Glauber dynamics of the Ising ferromagnet in a field on the square bilayer

Every site of the square bilayer (each site has 4 in-plane bonds and 1 interlayer bond) has a spin + or −. A configuration's weight has a factor 4/3 per in-plane bond with equal spins, 3 per interlayer bond with equal spins and 2 per +. At rate 1 each site is redrawn given the rest. Bound the generator's least nonzero decay rate Δ, for all large periodic systems whose sides are multiples of 6 cells.

All bounds and ranges are rounded outwards (lower limits down, upper ones up). The percentage width comes from the printed bounds.

Dobrushin's bound. A one-site difference between two coupled copies heals at rate 1. It spreads to a neighbour no faster than its influence, the total variation by which it changes that neighbour's law. So Δ ≥ 1 − Σ influence. Throughout, outside neighbours are treated as independent, even if shared or adjacent, which only adds cases. A site's law, as one neighbour (the partner) changes, with one row for each value of its odds:
other neighbours | odds +:− without the partner | P(+) if the partner is +, − | influence (decimals rounded up)
in-plane bond:
in-plane +++, interlayer + | 128:9 | 512/539, 32/35 | 96/2695
in-plane +++, interlayer − | 128:81 | 512/755, 32/59 | 0.1358
in-plane ++−, interlayer + | 8:1 | 32/35, 6/7 | 2/35
in-plane ++−, interlayer − | 8:9 | 32/59, 2/5 | 42/295
in-plane +−−, interlayer + | 9:2 | 6/7, 27/35 | 3/35
in-plane +−−, interlayer − | 1:2 | 2/5, 3/11 | 7/55
in-plane −−−, interlayer + | 81:32 | 27/35, 243/371 | 216/1855
in-plane −−−, interlayer − | 9:32 | 3/11, 27/155 | 168/1705
interlayer bond:
in-plane ++++ | 512:81 | 512/539, 512/755 | 0.2718
in-plane +++− | 32:9 | 32/35, 32/59 | 768/2065
in-plane ++−− | 2:1 | 6/7, 2/5 | 16/35
in-plane +−−− | 9:8 | 27/35, 3/11 | 192/385
in-plane −−−− | 81:128 | 243/371, 27/155 | 0.4808
Here 1 − (4·42/295 + 1·192/385) is about −0.068, so it fails.

Pairs. Minus the generator is a sum H of projectors hₓ = 1 − (conditional average over site x), which commute unless adjacent, so H² ≥ H + Σ{h,h′} over bonds. Also {h,h′} ≥ −c(h + h′), with c the two sites' maximal correlation given the rest. The largest distinct values:
bond | their odds without each other | joint weights | c²
in-plane | 8:9, 8:9 | [[64,54], [54,81]] | 2268²/(118·135·118·135) = 1764/87025
interlayer | 9:8, 9:8 | [[81,24], [24,64]] | 4608²/(105·88·105·88) = 36864/148225
So the largest c on each bond equals the largest influence, and this gains nothing on Dobrushin.

The coefficient of h may depend on the other sites, which h leaves alone. An exact check shows {h,h′} + ah + a′h′ ≥ 0 with these a, listed by the site's odds without its partner, for partner +, −:
in-plane bond: 128:9 → 0.095, 0.008; 128:81 → 0.183, 0.082; 8:1 → 0.072, 0.029; 8:9 → 0.2, 0.096; 9:2 → 0.097, 0.048; 81:32 → 0.14, 0.069; 9:32 → 0.163, 0.079; 1:2 → 0.196, 0.094
interlayer bond: 512:81 → 0.497, 0.147; 32:9 → 0.654, 0.195; 81:128 → 0.604, 0.561; 2:1 → 0.626, 0.296; 9:8 → 0.593, 0.434
Over its bonds, a site's a add up, for example, to 0.008 + 3·0.072 + 0.654 = 0.878 amid in-plane +++−, interlayer +; 2·0.029 + 2·0.097 + 0.626 = 0.878 amid in-plane ++−−, interlayer +; 0.082 + 3·0.2 + 0.195 = 0.877 amid in-plane +++−, interlayer −; 2·0.096 + 2·0.196 + 0.296 = 0.88 amid in-plane ++−−, interlayer −; 3·0.048 + 0.14 + 0.593 = 0.877 amid in-plane +−−−, interlayer +; 0.163 + 3·0.094 + 0.434 = 0.879 amid in-plane +−−−, interlayer −; 4·0.069 + 0.604 = 0.88 amid in-plane −−−−, interlayer +. The largest possible sum is 0.88, so Δ ≥ 0.12.

Clusters. A semidefinite program shares the products in H² among the bonds and the connected sets of k sites, so that each set's Σb{h,h′} + Σah is ≥ 0 for every boundary. Then Δ ≥ 1 − Σa, summed over the sets that contain a site.
k | shapes | boundary cases | Δ ≥ (each a constant) | Δ ≥ (each a depends on the neighbours) | unknowns in the latter | seconds
2 | 2 | 51 | fails (≈ −0.068) | 0.124 | 26 | 0.06
3 | 2 | 427 | 0.0106 | 0.210 | 107 | 0.7
4 | 7 | 4042 | 0.0842 | 0.239 | 299 | 43
Without the positive products of non-neighbours, k = 4 gives 0.166.

Upper bound. Δ ≤ ⟨H²⟩/⟨H⟩ for any test function. Take Σεₓuₓ, with u = 1, −1 on +, − and ε of one sign. With dₓ = hₓuₓ, the ratio is 1 + 2Σ_bonds Re(ε*ε′)⟨dd′⟩/Σ_sites |ε|²⟨d²⟩. Each average lies between its extremes over all boundary conditions of a surrounding patch:
patch | ⟨d²⟩ | ⟨dd′⟩ in-plane | ⟨dd′⟩ interlayer | Δ ≤
10 sites (0.02 s) | 0.278 to 0.673 | −0.0735 to −0.0132 | −0.269 to −0.088 | 0.791
14 sites (0.04 s) | 0.291 to 0.55 | −0.0577 to −0.0142 | −0.217 to −0.09 | 0.734
20 sites (0.8 s) | 0.296 to 0.469 | −0.036 to −0.0154 | −0.157 to −0.093 | 0.671
Per cell, the last is 1 + (−8·0.0154 − 2·0.093)/(2·0.469). So 0.239 ≤ Δ ≤ 0.671, a width of 64% of the upper bound.